First hole band in a continuum model of twisted bilayer MoSe₂ at 2.5°

Take a moiré period of 7.5 nm and a mass of 0.6 mₑ, rounded so that a wave p = (h, j), in reciprocal vectors 60° apart, costs 59|p|² = 59(h² + hj + j²) meV. Summing over g = (1, 0), (−1, 1), (0, −1), and with illustrative couplings, one valley's holes see −22 Σ cos(g·r + 145°) in layer 1 and −22 Σ cos(g·r − 145°) in layer 2. Tunnelling out of layer 2 multiplies by −18 Σ exp(iq·r), over q = (−1/3, −1/3), (2/3, −1/3), (−1/3, 2/3). Bloch vector k has p = k + G + K in layer 1 and k + G − K in layer 2, with K = (1/3, 1/3). G is any reciprocal vector. With bands E₁(k) ≤ E₂(k) ≤ …, bound the first one's width W and the gap Δ = min E₂ − max E₁, and test whether the band is topological.

Bounds not marked as approximate are rounded outwards (lower ones down, upper ones up), scaled squared distances up and margins down. Percentages and bounds on W and Δ come from the printed numbers.

The potential is at least −59.9 and the tunnelling at most 54 in norm, so H ≥ 59|p|² − 113.9. Using that on the waves beyond a cutoff, in the Schur complement, gives a lower matrix to set against Ritz's. At Γ and ±K, combine each wave with its turns by 120°, which takes (1, 0) to (−1, 1), and by 240°, weighted by 1, ωᵐ and ω²ᵐ, with ω = exp(2πi/3). H conserves this rotation index m, and the waves with |p|² ≤ 1/3 give these small matrices:

k | m | layer: diagonal entry | size of coupling | lowest level ≤ | with more waves
Γ | 0 | 1: 59/3 − 22 cos 145° ≈ 37.69; 2: 59/3 − 22 cos 145° ≈ 37.69 | 36 | 1.69 | [−0.27, −0.26]
Γ | 1 | 1: 59/3 − 22 cos 265° ≈ 21.584; 2: 59/3 − 22 cos 265° ≈ 21.584 | 18 | 3.59 | [−3.12, −3.11]
Γ | 2 | 1: 59/3 − 22 cos 25° ≈ −0.27; 2: 59/3 − 22 cos 25° ≈ −0.27 | 18 | −18.27 | [−20.02, −20.01]
K | 0 | 1: 59/3 − 22 cos 145° ≈ 37.69; 2: 0 | 18√3 | −17.58 | [−23.33, −23.32]
K | 1 | 1: 59/3 − 22 cos 25° ≈ −0.27 | – | −0.27 | [−13.00, −12.99]
K | 2 | 1: 59/3 − 22 cos 265° ≈ 21.584 | – | 21.59 | [6.01, 6.02]

Inversion with the layers swapped gives −K the levels of K, with the same m. In the whole zone |k| ≤ 1/√3, and one lower matrix serves for all levels below −2 if the omitted waves lie higher:

waves | omitted waves at least | upper − lower for E₁ and E₂ at the corners
24 | 59(√(13/3) − 1/√3)² − 113.9 ≈ 20 | up to about 4.9
42 | 59(√(19/3) − 1/√3)² − 113.9 ≈ 108 | up to about 0.090
72 | 59(√(31/3) − 1/√3)² − 113.9 ≈ 296 | up to about 0.00037

The symmetry k → −k, the rotations and a mirror with complex conjugation leave 1/12 of the zone, a triangle with corners Γ = (0, 0), M = (1/2, 0) and K = (1/3, 1/3). Cut it into cells, and let μ ≤ E₁ be the lower matrix's least eigenvalue. For any point c, μ − 59|k − c|² is concave in k, so its least value at the corners bounds the whole cell. With rounded entries, four triangles give E₁ ≥ −24.25:

corners | μ there | c | 59 × squared distance to c | least difference
Γ, (1/4, 0), (1/6, 1/6) | −20.02, −21.24, −21.64 | (0.11, 0.11) | 2.15, 0.97, 0.57 | −22.21
(1/6, 1/6), (1/3, 1/12), K | −21.64, −22.27, −23.33 | (0.29, 0.26) | 2.10, 1.51, 0.62 | −23.95
(1/4, 0), M, (1/6, 1/6) | −21.24, −22.52, −21.64 | (0.36, 0.07) | 1.46, 0.87, 1.66 | −23.39
(1/3, 1/12), M, K | −22.27, −22.52, −23.33 | (0.4, 0.19) | 1.36, 1.60, 0.92 | −24.25

From above, freeze each cell's lowest state at its centre. Its energy is convex in k, so the corners prove E₁ ≤ −18.72:

corners | frozen state's energy there
Γ, (1/4, 0), (1/12, 1/12) | −18.72, −20.07, −20.29
(1/12, 1/12), (1/4, 0), (1/6, 1/6) | −19.98, −20.71, −21.14
(1/6, 1/6), M, K | −20.42, −20.83, −22.09
(1/4, 0), M, (1/6, 1/6) | −20.69, −21.21, −20.60

E₂ is bounded from below like E₁, after adding to the lower matrix a large multiple of the projector on the centre's lowest state, which has rank one. Conversely, E₁ ≤ −23.3209 at K, E₁ ≥ −20.0117 at Γ and E₂ ≤ −14.0754 at M, so Δ ≤ 5.9363 and W ≥ 3.3092. The slack is the distance to that, as a share of it. Now bisect the worst cell repeatedly, each half keeping its parent's bound if that is better. Here the corner values and distances aren't rounded.

triangles, at most | min E₁ ≥ | max E₁ ≤ | min E₂ ≥ | W ≤ | slack | time
4 | −24.18 | −18.72 | −15.68 | 5.46 | 65% | 0.2 s
16 | −23.342 | −20.009 | −14.133 | 3.333 | 0.72% | 0.7 s
64 | −23.3210 | −20.0091 | −14.0757 | 3.3119 | 0.082% | 2.5 s

So 3.3092 ≤ W ≤ 3.3119 and 5.9334 ≤ Δ ≤ 5.9363 meV. The band is isolated, with Δ/W ≥ 1.7, and has m = 2, 0 and 0 at Γ, K and −K. Up to sign, their sum is the Chern number modulo 3, so it isn't zero.

As the tunnelling varies from its 18 meV, these are the lowest state's m and the least margin by which it lies below the next:

tunnelling | Γ | K | −K
2 | 2, by 1.9 | 0, by 5.4 | 0, by 5.4
5 | 2, by 4.9 | 0, by 5.7 | 0, by 5.7
12 | 2, by 11 | 0, by 7.6 | 0, by 7.6
30 | 2, by 7.2 | 0, by 17 | 0, by 17